Certified correlations of the spin-½ Heisenberg diamond chain with bonds between its nodes

Each cell n ∈ ℤ has spins aₙ, bₙ and cₙ of length ½ (ħ = 1), and

H = Σₙ [aₙ·bₙ + aₙ·cₙ + bₙ·aₙ₊₁ + cₙ·aₙ₊₁ + bₙ·cₙ + 0.75 aₙ·aₙ₊₁].

Bound the mean of O = aₙ·aₙ₊₁, averaged over n, in every ground state, and then other correlations.

Bounds are rounded outwards (lower ones down, upper ones up). Widths come from the printed bounds.

The spectrum of O runs from −0.75 to 0.25. A matrix-product state of bond dimension χ = 48 has energy at most U = −1.1849 per cell. A ground state of H is a trial state for H + tΣₙO, so if that operator's energy is at least L(t), then t⟨O⟩ ≥ L(t) − U.

For t = −0.5, that operator is the sum of the translates of

K = 0.06 a₁·b₁ + 0.94 a₂·b₂ + 0.06 a₁·c₁ + 0.94 a₂·c₂ + b₁·a₂ + c₁·a₂ + 0.52 b₁·c₁ + 0.48 b₂·c₂ + 0.25 a₁·a₂.

The sectors of K begin at −1.2275 for total spin 0, −1.2412 for 1, −1.221 for 2 and 1.3125 for 3. So ⟨O⟩ ≤ (−1.242 + 1.1849)/(−0.5) ≤ 0.115.

Averaged over translations, any state's density matrix on the consecutive sites a₁, b₁, c₁, a₂, b₂, c₂, a₃, b₃, c₃, a₄, b₄ (written a₁…b₄) has equal marginals on its first and last eight spins. Minimizing the energy over all such matrices, at round values of t picked with hindsight from the optimization below, gives:

t | L(t) | ⟨O⟩
−0.5 | −1.222 | ≤ 0.075
−0.2 | −1.1981 | ≤ 0.066
−0.1 | −1.1930 | ≤ 0.081
0.05 | −1.1889 | ≥ −0.080
0.1 | −1.1885 | ≥ −0.036
0.2 | −1.2251 | ≥ −0.201

With t optimized for each side, and shown rounded, the interval closes as follows. Each row rests on separate certificates, which are not printed. At infinite t, H drops out, which leaves a bound on O alone, such as an end of its spectrum. Widths are fractions of the operator's spectral range.

best cluster tried of each length, by L(0) | L(0) | best t (lower, upper) | ⟨O⟩ | width | time
a₁…a₂ | −1.563 | ∞, −∞ | −0.75 to 0.25 | 100% | 0.03 s
a₁…b₂ | −1.511 | ∞, −∞ | −0.75 to 0.25 | 100% | 0.05 s
a₁…c₂ | −1.313 | ∞, −0.75 | −0.75 to 0.087 | 84% | 0.06 s
a₁…a₃ | −1.196 | 0.1389, −0.377 | −0.069 to 0.074 | 14% | 0.1 s
a₁…b₃ | −1.1938 | 0.1317, −0.35 | −0.068 to 0.073 | 14% | 0.1 s
a₁…c₃ | −1.1898 | 0.127, −0.242 | −0.029 to 0.065 | 9.4% | 0.2 s
a₁…a₄ | −1.1898 | 0.127, −0.242 | −0.029 to 0.065 | 9.4% | 0.5 s
a₁…b₄ | −1.1898 | 0.127, −0.242 | −0.029 to 0.065 | 9.4% | 3 s

Without any U, a₁…b₄ allows −0.501 to 0.25; with U = −0.562 (χ = 1), −0.501 to 0.25; with U = −1.126 (χ = 2), −0.493 to 0.158; with U = −1.166 (χ = 4), −0.178 to 0.111.

The same method bounds other means. The last two columns, from the density matrix that gives L(0) and from the trial state, are uncertified.

operator | spectral range | proved on a₁…b₄ | width | at L(0) | trial state
aₙ·bₙ | 1 | −0.324 to −0.144 | 18% | −0.239 | −0.240
bₙ·cₙ | 1 | −0.288 to −0.228 | 6.0% | −0.250 | −0.250
aₙ·aₙ₊₁ | 1 | −0.029 to 0.065 | 9.4% | 0.023 | 0.035
cₙ·bₙ₊₁ | 1 | −0.072 to 0.070 | 14% | 0.000 | 0.000
aₙ·bₙ₊₁ | 1 | 0.018 to 0.104 | 8.6% | 0.064 | 0.047
cₙ·bₙ₊₂ | 1 | −0.151 to 0.005 | 16% | −0.075 | −0.039
aₙ·aₙ₊₂ | 1 | −0.155 to −0.034 | 12% | −0.094 | −0.051
aₙ·bₙ₊₂ | 1 | −0.008 to 0.104 | 11% | 0.064 | 0.021
aₙ·aₙ₊₃ | 1 | −0.052 to 0.103 | 16% | 0.023 | −0.003

The signs of ⟨aₙ·aₙ₊₁⟩, ⟨cₙ·bₙ₊₁⟩, ⟨cₙ·bₙ₊₂⟩, ⟨aₙ·bₙ₊₂⟩ and ⟨aₙ·aₙ₊₃⟩ stay open.